Three-index conditions on a few orbitals: PS₂⁻, (14e, 10o)

The model geometry is C2v, with these bond lengths in Å: each P–S 1.99. Angle: S1–P–S2 116°. H is the Coulomb Hamiltonian of 14 electrons in the 10 natural orbitals of a ¹A₁ CASSCF/cc-pVDZ solution, with 17 inner orbitals (8 a₁, 1 a₂, 2 b₁, 6 b₂) kept full. This finite model is defined by its integrals in double precision, and its lower bounds say nothing about the continuum.

Orbitals (C2v labels; main atomic weights):
1 (a₁): in-plane π(P–S); S 3p 66%, P 3s 19%
2 (b₂): mixed; S 3p 91%, P 3p 9%
3 (a₁): σ(P–S); P 3s 50%, S 3p 41%
4 (a₁): σ(P–S); P 3p 52%, S 3p 44%
5 (b₂): σ(P–S); S 3p 72%, P 3p 25%
6 (b₁): π(P–S); S 3p 56%, P 3p 43%
7 (a₂): nonbonding π; S 3p 98%
8 (b₁): π*(P–S); P 3p 55%, S 3p 44%
9 (a₁): σ*(P–S); S 3p 42%, P 3p 33%
10 (b₂): σ*(P–S); P 3p 55%, S 3p 32%

The determinant Φ with occupations |2222222000⟩ lies at −1135.8721 hartree. E is H's lowest singlet eigenvalue, in millihartree (mEh) from there, and −E will be called the correlation energy. On which orbitals must T1 and T2′ be imposed to mend the DQG lower bound?

Energy bounds are rounded outwards (lower ones down, upper ones up). The gaps and percentages that follow come from the printed numbers.

⟨H⟩ is linear in the one- and two-electron density matrices (the moments), so its minimum under conditions that every state obeys is a lower bound, here certified in interval arithmetic. The minimizing moments are called the optimum. With annihilators a, occupations n = a†a and their total N, ⟨B†B⟩ ≥ 0 for any linear combination B of monomials aa (D), a†a† (Q) or a†a (G). For aaa (T1) or a†aa (T2), the three-electron terms cancel in ⟨B†B + BB†⟩ ≥ 0. T2′ is ⟨B†B + CC†⟩ ≥ 0, where C is of type a†aa and B adds single annihilators to it. The moments are spin-invariant, and obey the sum rules ⟨X(N − 14)⟩ = ⟨XS_z⟩ = 0 for X = 1 or a†a.

Full CI (1,294 ¹A₁ functions) gives a state Ψ with the leading weights |2222222000⟩ 0.920, |2222220200⟩ 0.013, |2222121110⟩ 0.0099, |2222202200⟩ 0.0078, |2221221101⟩ 0.0061, |2222112101⟩ 0.0044 and occupations 1.996, 1.993, 1.986, 1.972, 1.970, 1.968, 1.950, 0.089, 0.042, 0.035. Ψ proves E ≤ −76.927 and is numerically exact, so a lower bound's gap to that is its own slack. DQG gives E ≥ −87.06 in 0.4 s, a gap of 10.133 mEh, or 13% of the correlation energy.

Restricted to k orbitals, T1 and T2′ are matrices with one row for each operator, or k(2k² − k + 1) spin-adapted rows. The DQG optimum, with (uncertified) occupations 1.992, 1.988, 1.980, 1.964, 1.964, 1.961, 1.943, 0.120, 0.047, 0.043, violates them by over 10⁻⁵ on 3 of the 45 pairs, 25 of the 120 triples and 91 of the 210 quadruples of orbitals. An eigenvalue is the least value of a condition's mean square over B with coefficients of norm 1. Each line below adds the conditions on one of the most violated sets to DQG, or on all sets of a size at once, as separate matrices.
orbitals | rows | lowest eigenvalue | E ≥ | DQG gap closed
{3,4} | 14 | −0.00069 | −87.05 | 0.1%
{3,8} | 14 | −0.00026 | −87.06 | 0%
{3,4,9} | 48 | −0.0032 | −86.93 | 1.3%
{1,3,4} | 48 | −0.0015 | −86.92 | 1.4%
{3,4,8} | 48 | −0.0013 | −87.04 | 0.2%
{4,5,9,10} | 116 | −0.0042 | −86.82 | 2.4%
{1,3,4,9} | 116 | −0.0041 | −86.62 | 4.3%
{3,6,8,9} | 116 | −0.0036 | −86.87 | 1.9%
{3,4,5,9} | 116 | −0.0035 | −86.89 | 1.7%
all pairs | 630 | – | −87.05 | 0.1%
all triples | 5760 | – | −86.82 | 2.4%

Now grow the best of those quadruples, 1 [in-plane π(P–S)], 3, 4 [σ(P–S)] and 9 [σ*(P–S)], by adding each time the orbital that exposes the lowest eigenvalue. The DQG optimum violates T2′ on the set. Take B₁ = a†₄↓a₉↓a₃↑ and B₂ = a†₃↓a₉↓a₃↑ (braces are anticommutators).
rounded mean of | Ψ | DQG
{B₁†, B₁} = n₃↑(1−n₄↓)n₉↓ + (1−n₃↑)n₄↓(1−n₉↓) = n₄↓ − n₃↑n₄↓ + n₃↑n₉↓ − n₄↓n₉↓ | 0.0096 | 0.0068
{B₂†, B₂} = n₃↑(1−n₃↓)n₉↓ + (1−n₃↑)n₃↓(1−n₉↓) | 0.0051 | 0.0012
{B₁†, B₂} = −[n₃↑n₉↓ − (1−n₃↑)(1−n₉↓)]a†₃↓a₄↓ = (1 − n₃↑ − n₉↓)a†₃↓a₄↓ | −0.0039 | −0.0048
In the last column the cross term's size exceeds the Cauchy–Schwarz limit √(0.0068×0.0012) = 0.0029. For B = B₁ + 2B₂, ⟨B†B + BB†⟩ = 0.0068 + 4×0.0012 − 4×0.0048 = −0.0076, against 0.0144 in Ψ. With 116 rows on {1,3,4,9} (0.4 s), E ≥ −86.62: 4.3% of the DQG gap is closed.

Adding orbital 2, 5, 6, 7, 8 or 10 would expose an eigenvalue of −0.00077, −0.0011, −0.0013, −0.00070, −0.0011 or −0.0026, so 10 [σ*(P–S)] is next. With 230 rows on {1,3,4,9,10} (0.5 s), E ≥ −86.52: 5.3% of the DQG gap is closed.

Adding orbital 2, 5, 6, 7 or 8 would expose an eigenvalue of −0.0031, −0.0060, −0.0033, −0.0011 or −0.0021, so 5 [σ(P–S)] is next. The previous optimum violates T1 on the enlarged set. Take B₁ = a₉↑a₅↑a₃↑ and B₂ = a₉↑a₅↑a₄↑.
rounded mean of | Ψ | optimum
{B₁†, B₁} = n₃↑n₅↑n₉↑ + (1−n₃↑)(1−n₅↑)(1−n₉↑) = 1 − n₃↑ − n₅↑ − n₉↑ + n₃↑n₅↑ + n₃↑n₉↑ + n₅↑n₉↑ | 0.00791 | 0.00605
{B₂†, B₂} = n₄↑n₅↑n₉↑ + (1−n₄↑)(1−n₅↑)(1−n₉↑) | 0.00516 | 0.00288
{B₁†, B₂} = [n₅↑n₉↑ − (1−n₅↑)(1−n₉↑)]a†₃↑a₄↑ = −(1 − n₅↑ − n₉↑)a†₃↑a₄↑ | 0.00370 | 0.00486
In the last column the cross term's size exceeds the Cauchy–Schwarz limit √(0.00605×0.00288) = 0.00417. For B = B₁ − B₂, ⟨B†B + BB†⟩ = 0.00605 + 0.00288 − 2×0.00486 = −0.00079, against 0.00567 in Ψ.
The previous optimum violates T2′ on the enlarged set. Take B₁ = a†₉↓a₁₀↑a₄↑ and B₂ = a†₉↓a₉↑a₅↑.
rounded mean of | Ψ | optimum
{B₁†, B₁} = n₄↑(1−n₉↓)n₁₀↑ + (1−n₄↑)n₉↓(1−n₁₀↑) = n₉↓ − n₄↑n₉↓ + n₄↑n₁₀↑ − n₉↓n₁₀↑ | 0.0108 | 0.0084
{B₂†, B₂} = n₅↑n₉↑(1−n₉↓) + (1−n₅↑)(1−n₉↑)n₉↓ | 0.0071 | 0.0021
{B₁†, B₂} = [(1−n₉↓) + n₉↓]a†₄↑a†₁₀↑a₉↑a₅↑ = a†₄↑a†₁₀↑a₉↑a₅↑ | 0.0048 | 0.0052
In the last column the cross term's size exceeds the Cauchy–Schwarz limit √(0.0084×0.0021) = 0.0042. For B = B₁ − 2B₂, ⟨B†B + BB†⟩ = 0.0084 + 4×0.0021 − 4×0.0052 = −0.0040, against 0.0200 in Ψ. With 402 rows on {1,3,4,5,9,10} (0.8 s), E ≥ −85.08: 20% of the DQG gap is closed.

Adding orbital 2, 6, 7 or 8 would expose an eigenvalue of −0.0036, −0.0024, −0.0010 or −0.0014, so 2 [mixed] is next. With 644 rows on {1,2,3,4,5,9,10} (1.7 s), E ≥ −83.67: 33% of the DQG gap is closed.

Adding orbital 6, 7 or 8 would expose an eigenvalue of −0.0030, −0.0016 or −0.0017, so 6 [π(P–S)] is next. The previous optimum violates T2′ on the enlarged set. Take B₁ = a†₃↓a₁₀↓a₆↑, B₂ = a†₆↓a₁₀↓a₃↑, B₃ = a†₆↓a₁₀↓a₁↑ and B₄ = a†₆↑a₁₀↑a₁↑, with {B₁†, B₄} = {B₂†, B₄} = 0.
rounded mean of | Ψ | optimum
{B₁†, B₁} = (1−n₃↓)n₆↑n₁₀↓ + n₃↓(1−n₆↑)(1−n₁₀↓) = n₃↓ − n₃↓n₆↑ − n₃↓n₁₀↓ + n₆↑n₁₀↓ | 0.01456 | 0.01553
{B₂†, B₂} = n₃↑(1−n₆↓)n₁₀↓ + (1−n₃↑)n₆↓(1−n₁₀↓) | 0.00642 | 0.00581
{B₃†, B₃} = n₁↑(1−n₆↓)n₁₀↓ + (1−n₁↑)n₆↓(1−n₁₀↓) | 0.00303 | 0.00349
{B₄†, B₄} = n₁↑(1−n₆↑)n₁₀↑ + (1−n₁↑)n₆↑(1−n₁₀↑) | 0.00234 | 0.00253
{B₁†, B₂} = −[n₁₀↓ + (1−n₁₀↓)]a†₆↑a†₆↓a₃↓a₃↑ = −a†₆↑a†₆↓a₃↓a₃↑ | −0.00422 | −0.00620
{B₁†, B₃} = −[n₁₀↓ + (1−n₁₀↓)]a†₆↑a†₆↓a₃↓a₁↑ = −a†₆↑a†₆↓a₃↓a₁↑ | 0.00112 | 0.00151
{B₂†, B₃} = [(1−n₆↓)n₁₀↓ − n₆↓(1−n₁₀↓)]a†₃↑a₁↑ = −(n₆↓ − n₁₀↓)a†₃↑a₁↑ | 0.00030 | 0.00174
{B₃†, B₄} = −[n₁↑ + (1−n₁↑)]a†₆↑a†₁₀↓a₁₀↑a₆↓ = −a†₆↑a†₁₀↓a₁₀↑a₆↓ | −0.00067 | −0.00223
For B = B₁ + 2B₂ − 3B₃ − 3B₄, the last column gives ⟨B†B + BB†⟩ = 0.01553 + 4×0.00581 + 9×0.00349 + 9×0.00253 − 4×0.00620 − 6×0.00151 − 12×0.00174 − 18×0.00223 = −0.00193, against 0.04931 in Ψ. With 968 rows on {1,2,3,4,5,6,9,10} (2.4 s), E ≥ −83.14: 39% of the DQG gap is closed.

Adding orbital 7 or 8 would expose an eigenvalue of −0.0036 or −0.0035, so 7 [nonbonding π] is next. With 1,386 rows on {1,2,3,4,5,6,7,9,10} (5.0 s), E ≥ −81.83: 52% of the DQG gap is closed.

Orbital 8 [π*(P–S)] comes last. With 1,910 rows on {1,2,3,4,5,6,7,8,9,10} (8.7 s), E ≥ −77.486: 94% of the DQG gap is closed, and 0.559 mEh (0.73% of the correlation energy) is left.

So 9 of the 10 orbitals, with 73% of the rows, bring 55% of what all 10 gain.